Exact dimer ground states of a spin-½ chain with one dimer and a lone spin per cell

Each cell n ∈ ℤ has spins aₙ, bₙ and cₙ of length ½ (ħ = 1), in that order. With Tₙ = aₙ + bₙ,

H = D + λV, D = Σₙ 0.5 Tₙ², V = Σₙ [bₙ·Tₙ₊₁ + cₙ·Tₙ₊₁ + cₙ·Tₙ + 2 aₙ₊₁·Tₙ].

Singlets on these dimers have energy 0. Bracket the range −λ₋ ≤ λ ≤ λ₊ in which no state is lower.

Bounds are rounded outwards (lower ones down, upper ones up). Percentages come from the printed bounds.

If C is a spin, or a sum of spins, outside a dimer of total spin T, and has length at most ℓ, then −r T²/2 ≤ C·T ≤ ℓ T²/2, with r = 1 for ℓ = ½ and ℓ + 1 otherwise, the triplet being the worst case. H ≥ 0 as long as each dimer's term in D pays for its terms in λV.

For λ > 0, the terms of V, grouped by dimer, obey (bₙ₋₁ + cₙ₋₁ + cₙ + aₙ₊₁)·Tₙ + aₙ₊₁·Tₙ ≥ −(3 + 1) Tₙ²/2, so λ₊ ≥ 1/4. H is also the sum of the translates of

0.05 T₁² + 0.45 T₂² + λ[b₁·T₂ + c₁·T₂ + 0.1 c₁·T₁ + 0.9 c₂·T₂ + 0.5 a₂·T₁ + 1.5 a₃·T₂],

which on a₁…a₃ first turns negative at |λ| = 0.2630 for total spin ½, 0.2654 for 3/2 and 0.6543 for 5/2 (and no sooner for any other), so λ₊ ≥ 0.263.

Any state with ⟨λV⟩ < 0 wins once |λ| > ⟨D⟩/|⟨V⟩|. Trial states that gained little or nothing are left out. As a product state that repeats every cell, couple b₁ with a₂ to a singlet, so that ⟨b₁·a₂⟩ = −3/4; point c₁ up. Per cell this has ⟨D⟩ = 3/4 and ⟨V⟩ = −9/4, so λ₊ ≤ 1/3. The best state of a finite run, with singlets and unpolarized lone spins elsewhere, gives λ₊ ≤ 0.3204 on a₁…b₃ (total spin 0), 0.3109 on c₁…b₄ (½), 0.3077 on c₁…c₄ (1), 0.3009 on a₁…b₄ (½) and 0.2974 on c₁…b₅ (1). Matrix-product states of bond dimension χ give λ₊ ≤ 0.5934/2.0433 ≤ 0.2905 (χ = 8), 0.4805/1.6778 ≤ 0.2864 (χ = 16) and 0.4748/1.6661 ≤ 0.285 (χ = 32). Sharing each term among its copies in a cluster, equally or optimally, gives these lower bounds on λ₊:

best cluster tried of each length | equal shares | optimized | short of 0.285 by | time
a₁…b₂ | 0.222 | 0.2279 | 20% | 0.02 s
b₁…a₃ | 0.259 | 0.259 | 9.1% | 0.02 s
a₁…a₃ | 0.210 | 0.263 | 7.7% | 0.03 s
c₁…a₄ | 0.241 | 0.263 | 7.7% | 0.04 s
b₁…a₄ | 0.267 | 0.271 | 4.9% | 0.09 s
a₁…a₄ | 0.232 | 0.272 | 4.6% | 0.2 s
a₁…b₄ | 0.225 | 0.272 | 4.6% | 0.9 s
b₁…a₅ | 0.269 | 0.274 | 3.9% | 4 s

So 0.274 ≤ λ₊ ≤ 0.285. The lower bound comes from the row b₁…a₅, and the upper from the state with χ = 32, by separate certificates that are not printed.

For λ < 0, the terms of −V, grouped by dimer, obey −(bₙ₋₁ + cₙ₋₁ + cₙ + aₙ₊₁)·Tₙ − aₙ₊₁·Tₙ ≥ −(2 + 1/2) Tₙ²/2, so λ₋ ≥ 2/5.

As a product state that repeats every cell, point a₁, b₁, c₁ up. Per cell this has ⟨D⟩ = 1 and ⟨V⟩ = 5/2, so λ₋ ≤ 2/5. So λ₋ = 2/5 exactly.